Ground-state phase diagram of the hard-core lattice gas on the rectangular lattice

The infinite rectangular lattice consists of the integer points (x, y), with metric R² = x² + 2y². Each site has an occupation n = 0 or 1, and H = Σ V nᵢnⱼ − Σ μ nᵢ, counting each pair once, with couplings labelled by symmetry class. No two particles may form a pair of class 1, 2, 3, 4 or 5.

class | R² | example | pairs per site
1 | 1 | (0,0) to (1,0) | 1
2 | 2 | (0,0) to (0,1) | 1
3 | 3 | (0,0) to (1,1) | 2
4 | 4 | (0,0) to (2,0) | 1
5 | 6 | (0,0) to (2,1) | 2
6 | 8 | (0,0) to (0,2) | 1
7′ | 9 | (0,0) to (3,0) | 1

Bound the ground-state energy per site, E₀, for all real V₆, V₇′ and μ.

With spatial averages θ = ⟨n⟩ and P = ⟨nᵢnⱼ⟩, the energy per site is E = −μθ + V₆P₆ + V₇′P₇′. An inequality that holds in every state of a small cluster can be averaged over all the cluster's symmetry images. That makes it a linear constraint on these moments in any configuration, periodic or not. Below, a, b, c, … are the values on a cluster's sites, in order, and brackets give the classes of their pairs.

On the pair a (0,0), b (0,2) [in class 6], L₁ = ⟨b(1−a)⟩ = θ − P₆ ≥ 0.
On (0,0), (3,0) [in class 7′], L₂ = ⟨a(1−b)⟩ = θ − P₇′ ≥ 0.
On the 6-site cluster a (0,0), b (1,0), c (2,0), d (0,1), e (1,1), f (2,1) [all pairs excluded], only one particle fits, so L₃ = 1 − 6θ ≥ 0.
On a (0,0), b (1,0), c (2,0), d (−1,1), e (0,1), f (1,1), g (2,1), k (0,2), l (1,2), add these lines, whose means follow the arrows:
  −(a + b + d + e + f + g + k) → −7θ
  ak → P₆
  dg → P₇′
  bk − cl → 0, in a further class 7, with R² = 9
Over 18 allowed states the least sum is −1, so L₄ = 1 − 7θ + P₆ + P₇′ ≥ 0.

These, with the obvious P₆ ≥ 0 and P₇′ ≥ 0, enclose a polytope with 5 vertices. As E is linear, its least value at a vertex bounds E₀ from below.

vertex | k with Lₖ = 0 | θ | P₆ | P₇′ | E
I | 1, 2 | 0 | 0 | 0 | 0
II | 1, 2, 3 | 1/6 | 1/6 | 1/6 | (V₆ + V₇′ − μ)/6
III | 1, 3, 4 | 1/6 | 1/6 | 0 | (V₆ − μ)/6
IV | 2, 3, 4 | 1/6 | 0 | 1/6 | (V₇′ − μ)/6
V | 4 | 1/7 | 0 | 0 | −μ/7

Periodic structures realize these:
I: the empty lattice.
II: particles only where 2x + 3y ≡ 0 mod 6 (6-site cell).
III: particles only where x + 3y ≡ 0 mod 6 (6-site cell).
IV: particles only where 2x − y ≡ 0 mod 6 (6-site cell).
V: particles only where 2x − y ≡ 0 mod 7 (7-site cell).

As all 5 are realized, the bound is always exact. A realized vertex is a ground state wherever no adjacent vertex (in brackets) is lower:
I: V₆ + V₇′ ≥ μ (II), V₆ ≥ μ (III), V₇′ ≥ μ (IV), μ ≤ 0 (V).
II: μ ≥ V₆ + V₇′ (I), V₇′ ≤ 0 (III), V₆ ≤ 0 (IV).
III: μ ≥ V₆ (I), V₇′ ≥ 0 (II), V₇′ ≥ V₆ (IV), μ ≥ 7V₆ (V).
IV: μ ≥ V₇′ (I), V₆ ≥ 0 (II), V₆ ≥ V₇′ (III), μ ≥ 7V₇′ (V).
V: μ ≥ 0 (I), 7V₆ ≥ μ (III), 7V₇′ ≥ μ (IV).

The last table starts from the box in which each moment has its own range, and admits the Lₖ by cluster size. It counts the region's vertices and those that a structure realizes. The searches whose results were kept took 0.06 s, with candidate clusters and inequalities already listed.

inequalities | vertices | realized | relative volume
none | 8 | 1 | 698
up to 2 sites | 5 | 1 | 233
up to 6 sites | 5 | 4 | 1.08
up to 9 sites | 5 | 5 | 1.00